Density-matrix bounds for BrCF as the C–F bond stretches, (8e, 6o)

The model geometry is Cs, with these bond lengths in Å: C–F 1.28; C–Br 1.93. Angle: Br–C–F 107°. From there C–F is set to r = 1.1, 1.28, 1.5, 1.9, 2.2, 2.6 and 3.2 Å, the pieces moving rigidly. At each point H is the Coulomb Hamiltonian of 8 electrons in the 6 natural orbitals of a ¹A′ CASSCF/def2-SVP solution, with 21 inner orbitals (17 a′, 4 a″) kept full. This finite model is defined by its integrals in double precision, and its lower bounds say nothing about the continuum.

Orbitals at 1.28 Å (Cs labels; main atomic weights):
1 (a″): Br 4pπ
2 (a′): on C; C 2s 73%, C 2p 19%
3 (a′): σ(C–F); F 2p 70%, C 2p 25%
4 (a″): F 2pπ
5 (a″): π*(C–F, C–Br); C 2p 61%, F 2p 8%, non-valence 27%
6 (a′): σ*(C–F); C 2p 44%, F 2p 18%, non-valence 16%

E(r) is H's lowest singlet eigenvalue, in millihartree (mEh) from −2709.179 hartree. The correlation energy will mean its depth below the restricted Hartree–Fock solution of H that is reached from Φ, the closed-shell determinant of these orbitals with most weight in that state. How do the lower bounds hold up along this path, and do MP2 or coupled cluster fall below them?

Energy bounds are rounded outwards (lower ones down, upper ones up), and MP2, CCSD and CCSD(T) energies towards E. The bounds' gaps, and the percentages that follow, come from the printed numbers.

⟨H⟩ is linear in the one- and two-electron density matrices (the moments), so its minimum under conditions that every state obeys is a lower bound, here certified in interval arithmetic. The minimizing moments are called the optimum. With annihilators a, occupations n = a†a and their total N, ⟨B†B⟩ ≥ 0 for any linear combination B of monomials aa (D), a†a† (Q) or a†a (G). For aaa (T1) or a†aa (T2), the three-electron terms cancel in ⟨B†B + BB†⟩ ≥ 0. The moments are spin-invariant, and obey the sum rules ⟨X(N − 8)⟩ = ⟨XS_z⟩ = 0 for X = 1 or a†a.

Full CI gives the trial state Ψ (¹A′), which is numerically exact, so the gaps below are the lower bounds' own slack.
r | natural occupations | weight of Φ | correlation energy | E ≤
1.1 Å | 2.00 2.00 1.99 1.98 0.02 0.01 | 0.98 | 54.2 | −19.959
1.28 Å | 2.00 2.00 1.98 1.98 0.03 0.02 | 0.98 | 63.7 | −64.185
1.5 Å | 2.00 2.00 1.97 1.96 0.04 0.03 | 0.96 | 74.5 | −38.168
1.9 Å | 2.00 1.96 1.95 1.85 0.15 0.09 | 0.89 | 97.9 | 34.340
2.2 Å | 2.00 1.95 1.94 1.70 0.31 0.11 | 0.80 | 128 | 70.538
2.6 Å | 2.00 1.99 1.94 1.39 0.61 0.07 | 0.67 | 182 | 92.046
3.2 Å | 2.00 2.00 1.94 1.14 0.86 0.06 | 0.55 | 247 | 98.664

Lower bounds, with each gap as a share of the correlation energy:
r | DQ | DQG | DQG+T1 | DQG+T1+T2
1.1 Å | −138.5 (219%) | −20.945 (1.8%) | −20.500 (1.0%) | −20.003 (0.081%)
1.28 Å | −213.8 (235%) | −65.724 (2.4%) | −65.154 (1.5%) | −64.335 (0.24%)
1.5 Å | −214.6 (237%) | −40.89 (3.7%) | −39.890 (2.3%) | −38.386 (0.29%)
1.9 Å | −190 (229%) | 30.04 (4.4%) | 32.10 (2.3%) | 34.236 (0.11%)
2.2 Å | −205 (215%) | 66.71 (3.0%) | 68.707 (1.4%) | 70.444 (0.073%)
2.6 Å | −212 (167%) | 89.64 (1.3%) | 90.988 (0.58%) | 92.003 (0.024%)
3.2 Å | −238 (136%) | 96.42 (0.91%) | 98.191 (0.19%) | 98.653 (0.0045%)
mean seconds | 0.08 | 0.2 | 0.3 | 1.2

Next is the DQG optimum, uncertified. An eigenvalue is the least value of a condition's mean square over B with coefficients of norm 1 (– if above −10⁻⁵).
r | DQG gap | largest difference from Ψ's occupations | T1 eigenvalue | T2 eigenvalue | gap closed by T1
1.1 Å | 0.986 | 0.0011 | −0.00067 | −0.0011 | 45%
1.28 Å | 1.539 | 0.0018 | −0.0012 | −0.0019 | 37%
1.5 Å | 2.722 | 0.0041 | −0.0025 | −0.0041 | 37%
1.9 Å | 4.30 | 0.018 | −0.0096 | −0.015 | 48%
2.2 Å | 3.828 | 0.023 | −0.015 | −0.019 | 52%
2.6 Å | 2.406 | 0.017 | −0.018 | −0.022 | 56%
3.2 Å | 2.244 | 0.020 | −0.020 | −0.025 | 79%

At 1.28 Å, Ψ has the leading weights |222200⟩ 0.975, |221111⟩ 0.010, |222020⟩ 0.0064 (digits are occupations of that point's natural orbitals, in order). The DQG optimum violates T2, for example on orbitals 3 [σ(C–F)], 4 [F 2pπ], 5 [π*(C–F, C–Br)] and 6 [σ*(C–F)]. Take B₁ = a†₅↓a₆↑a₄↑ and B₂ = a†₄↓a₄↑a₃↑ (braces are anticommutators).
rounded mean of | Ψ | DQG
{B₁†, B₁} = n₄↑(1−n₅↓)n₆↑ + (1−n₄↑)n₅↓(1−n₆↑) = n₅↓ − n₄↑n₅↓ + n₄↑n₆↑ − n₅↓n₆↑ | 0.0128 | 0.0128
{B₂†, B₂} = n₃↑n₄↑(1−n₄↓) + (1−n₃↑)(1−n₄↑)n₄↓ | 0.0039 | 0.0036
{B₁†, B₂} = −[n₄↑ + (1−n₄↑)]a†₄↓a†₆↑a₅↓a₃↑ = −a†₄↓a†₆↑a₅↓a₃↑ | 0.0069 | 0.0073
In the last column the cross term's size exceeds the Cauchy–Schwarz limit √(0.0128×0.0036) = 0.0068. For B = B₁ − 2B₂, ⟨B†B + BB†⟩ = 0.0128 + 4×0.0036 − 4×0.0073 = −0.0020, against 0.0008 in Ψ. Alone, this 2×2 block gives E ≥ −65.637, closing 5.7% of the gap.

That optimum also violates T1, for example on orbitals 2 [on C], 4 [F 2pπ] and 5 [π*(C–F, C–Br)]. Take B₁ = a₄↑a₂↓a₂↑ and B₂ = a₅↓a₅↑a₄↑.
rounded mean of | Ψ | DQG
{B₁†, B₁} = n₂↑n₂↓n₄↑ + (1−n₂↑)(1−n₂↓)(1−n₄↑) = 1 − n₂↑ − n₂↓ − n₄↑ + n₂↑n₂↓ + n₂↑n₄↑ + n₂↓n₄↑ | 0.98674 | 0.98667
{B₂†, B₂} = n₄↑n₅↑n₅↓ + (1−n₄↑)(1−n₅↑)(1−n₅↓) | 0.00115 | 0.00080
{B₁†, B₂} = [n₄↑ + (1−n₄↑)]a†₂↑a†₂↓a₅↓a₅↑ = a†₂↑a†₂↓a₅↓a₅↑ | −0.02758 | −0.03094
In the last column the cross term's size exceeds the Cauchy–Schwarz limit √(0.98667×0.00080) = 0.02810. For B = B₁ + 26B₂, ⟨B†B + BB†⟩ = 0.98667 + 676×0.00080 − 52×0.03094 = −0.08141, against 0.32998 in Ψ. Alone, this 2×2 block gives E ≥ −65.722, closing 0.1% of the gap.

At 1.9 Å, where the DQG gap is largest in mEh, Ψ has the leading weights |222200⟩ 0.887, |222020⟩ 0.047, |221111⟩ 0.030. The DQG optimum violates T1, for example on orbitals 2 [on C], 3 [F 2pπ], 4 [σ(C–F)], 5 [σ*(C–F)] and 6 [π*(C–F, C–Br)]. Take B₁ = a₄↑a₃↑a₂↓, B₂ = a₆↑a₄↑a₂↓ and B₃ = a₆↑a₅↑a₂↓.
rounded mean of | Ψ | DQG
{B₁†, B₁} = n₂↓n₃↑n₄↑ + (1−n₂↓)(1−n₃↑)(1−n₄↑) = 1 − n₂↓ − n₃↑ − n₄↑ + n₂↓n₃↑ + n₂↓n₄↑ + n₃↑n₄↑ | 0.8971 | 0.8971
{B₂†, B₂} = n₂↓n₄↑n₆↑ + (1−n₂↓)(1−n₄↑)(1−n₆↑) | 0.0151 | 0.0192
{B₃†, B₃} = n₂↓n₅↑n₆↑ + (1−n₂↓)(1−n₅↑)(1−n₆↑) | 0.0110 | 0.0068
{B₁†, B₂} = −[n₂↓n₄↑ − (1−n₂↓)(1−n₄↑)]a†₃↑a₆↑ = (1 − n₂↓ − n₄↑)a†₃↑a₆↑ | 0.0168 | 0.0222
{B₁†, B₃} = [n₂↓ + (1−n₂↓)]a†₃↑a†₄↑a₆↑a₅↑ = a†₃↑a†₄↑a₆↑a₅↑ | −0.0747 | −0.0758
{B₂†, B₃} = [n₂↓n₆↑ − (1−n₂↓)(1−n₆↑)]a†₄↑a₅↑ = −(1 − n₂↓ − n₆↑)a†₄↑a₅↑ | −0.0087 | −0.0123
For B = B₁ + 4B₂ + 9B₃, the last column gives ⟨B†B + BB†⟩ = 0.8971 + 16×0.0192 + 81×0.0068 + 8×0.0222 − 18×0.0758 − 72×0.0123 = −0.3173, against 0.1931 in Ψ. Alone, this 3×3 block gives E ≥ 30.52, closing 11% of the gap.

That optimum also violates T2, for example on orbitals 2 [on C] and 4 [σ(C–F)]. For B = a†₂↓a₄↑a₂↑, {B†, B} = n₂↑(1−n₂↓)n₄↑ + (1−n₂↑)n₂↓(1−n₄↑) = n₂↓ − n₂↑n₂↓ + n₂↑n₄↑ − n₂↓n₄↑ has the mean 0.0001 in Ψ, but −0.0018 in that optimum. Alone, this inequality gives E ≥ 30.20, closing 3.7% of the gap.

At 3.2 Å, Ψ has the leading weights |222200⟩ 0.552, |222020⟩ 0.418, |220202⟩ 0.017. The DQG optimum violates T2, for example on orbitals 3 [on C], 4 [σ(C–F)] and 5 [σ*(C–F)]. Take B₁ = a†₃↓a₄↓a₃↑ and B₂ = a†₃↓a₅↓a₃↑.
rounded mean of | Ψ | DQG
{B₁†, B₁} = n₃↑(1−n₃↓)n₄↓ + (1−n₃↑)n₃↓(1−n₄↓) = n₃↓ − n₃↑n₃↓ + n₃↑n₄↓ − n₃↓n₄↓ | 0.000 | 0.001
{B₂†, B₂} = n₃↑(1−n₃↓)n₅↓ + (1−n₃↑)n₃↓(1−n₅↓) | 0.000 | 0.000
{B₁†, B₂} = [n₃↑(1−n₃↓) − (1−n₃↑)n₃↓]a†₄↓a₅↓ = (n₃↑ − n₃↓)a†₄↓a₅↓ | 0.000 | −0.011
In the last column B₂ has a mean square of about zero, which by Cauchy–Schwarz leaves no room for such a cross term. For B = B₁ + B₂, ⟨B†B + BB†⟩ = 0.001 + 0.000 − 2×0.011 = −0.021, against 0.000 in Ψ. Alone, this 2×2 block, the better of two tried, gives E ≥ 97.999, closing 70% of the gap.

MP2, CCSD (iterated from the CISD amplitudes) and CCSD(T) are floating-point values for the same H, on the restricted Hartree–Fock solution that Φ relaxes to. A value below a lower bound is marked with the first rung that shows it. Unmarked values lie above E.
r | HOMO–LUMO gap (hartree) | MP2 | CCSD | CCSD(T)
1.1 Å | 0.96 | −11.9 | −19.53 | −19.856
1.28 Å | 0.94 | −55.0 | −63.31 | −64.007
1.5 Å | 0.89 | −27.1 | −36.20 | −37.87
1.9 Å | 0.54 | 69.4 | 43.6 | 38.2
2.2 Å | 0.44 | 122.4 | 79.3 | 75.0
2.6 Å | 0.32 | 166.6 | 93.33 | 91.26 < DQG+T1+T2
3.2 Å | 0.21 | 167.9 | 99.07 | 96.0 < DQG
CCSD(T) is below this H's exact energy at 2.6 Å and 3.2 Å, at 3.2 Å by at least 98.653 − 96.0 = 2.653 mEh (1.1% of the correlation energy).

One point's lower bound and another's upper bound enclose E(3.2 Å) − E(1.28 Å), which the trial energies put at 162.849.
conditions | at least | at most | width over that
DQG | 96.42 − (−64.185) = 160.605 | 98.664 − (−65.724) = 164.388 | 2.3%
DQG+T1 | 98.191 − (−64.185) = 162.376 | 98.664 − (−65.154) = 163.818 | 0.89%
DQG+T1+T2 | 98.653 − (−64.185) = 162.838 | 98.664 − (−64.335) = 162.999 | 0.099%
DQG proves that 1.28 Å is the lowest of these points in this orbital space, whereas DQ cannot rule out 1.1 Å, 1.5 Å, 1.9 Å, 2.2 Å, 2.6 Å or 3.2 Å.